An electron in a tetragonal nanocrystal with 24 facets

In nm, the crystal is cut out by x + y + z ≤ 4, 2x + z ≤ 5 and x + 2z ≤ 4, with their images under all sign changes and the exchange of x and y. Bound the lowest eigenvalue λ of the continuum −∇² with hard walls, and the confinement energy 38.1λ/m meV for an effective mass of m = 0.25 electron masses.

Bounds are rounded outwards (lower ones down, upper ones up). Gaps, percentages and energies in meV come from the printed bounds.

facet | copies | corners | area | distance from (0, 0, 0) | copies×area/distance
x + y + z = 4 | 8 | (5/2, 3/2, 0), (3/2, 5/2, 0), (1, 2, 1), (4/3, 4/3, 4/3), (2, 1, 1) | 7√3/6 | 4√3/3 | 7
2x + z = 5 | 8 | (5/2, −3/2, 0), (5/2, 3/2, 0), (2, 1, 1), (2, −1, 1) | 5√5/4 | √5 | 10
x + 2z = 4 | 8 | (4/3, −4/3, 4/3), (2, −1, 1), (2, 1, 1), (4/3, 4/3, 4/3), (0, 0, 2) | 5√5/3 | 4√5/5 | 50/3

The volume is 112/9 + 50/3 + 160/9 = 422/9, and a ball of that volume has a lower level (Faber–Krahn), so λ ≥ 1.972. A trial state that is constant on scaled copies of the surface gives λ ≤ π²Σ(area/distance)/(3×volume) ≈ π²×33.667/(3×46.889), at most 2.363.

The section at height z or −z has the area S = 23 − 10z + z² for 0 ≤ z ≤ 1, 32 − 16z − 2z² for 1 ≤ z ≤ 4/3 and 64 − 64z + 16z² for 4/3 ≤ z ≤ 2. By Faber–Krahn in the plane it costs at least V = (2.4048255…)²π/S, so the lowest level of −f″ + Vf is a lower bound. With each slab's least V, integrate −f″ + Vf = 1.77f downwards from f(2) = 0:

down to z | largest S | V ≥ | −f′/f
1.9 | 0.1600 | 113 | 13.5
1.8 | 0.6400 | 28.3 | 7.10
1.7 | 1.440 | 12.6 | 4.83
1.6 | 2.560 | 7.09 | 3.63
1.5 | 4.000 | 4.54 | 2.87
1.4 | 5.760 | 3.15 | 2.34
1.3 | 7.820 | 2.32 | 1.94
1.2 | 9.920 | 1.83 | 1.63
1.1 | 11.98 | 1.51 | 1.38
1 | 14.00 | 1.29 | 1.17
0.9 | 14.81 | 1.22 | 0.998
0.8 | 15.64 | 1.16 | 0.852
0.7 | 16.49 | 1.10 | 0.723
0.6 | 17.36 | 1.04 | 0.606
0.5 | 18.25 | 0.995 | 0.498
0.4 | 19.16 | 0.948 | 0.396
0.3 | 20.09 | 0.904 | 0.297
0.2 | 21.04 | 0.863 | 0.200
0.1 | 22.01 | 0.825 | 0.103
0 | 23.00 | 0.789 | 0.0047

With no node and f still growing at the middle, λ ≥ 1.77. Among states even under x → −x, y → −y and z → −z, Liu's Crouzeix–Raviart bound (10700 faces) puts the first two levels above 2.05 and 5.51. Given the second, Lehmann–Goerisch turns each Ritz upper bound into a lower one, here with polynomials on 88 tetrahedra:

degree | functions | lower | upper | gap/upper | time
2 | 119 | 2.144 | 2.191 | 2.1% | 30 ms
3 | 397 | 2.1617 | 2.1641 | 0.11% | 60 ms
4 | 938 | 2.16254 | 2.16312 | 0.027% | 0.1 s
6 | 3161 | 2.162778 | 2.162871 | 0.0043% | 0.8 s

With 2.162778 ≤ λ ≤ 2.162871, the energy is 329.607 to 329.622 meV, of which Faber–Krahn proves 91% and the slices 82%. The lowest level that is odd under x → −x lies in [3.9175, 3.9194], by the same method, so it is 267.40 to 267.71 meV higher. The lowest level that is odd under z → −z lies in [5.3602, 5.3622], by the same method, so it is 487.27 to 487.60 meV higher.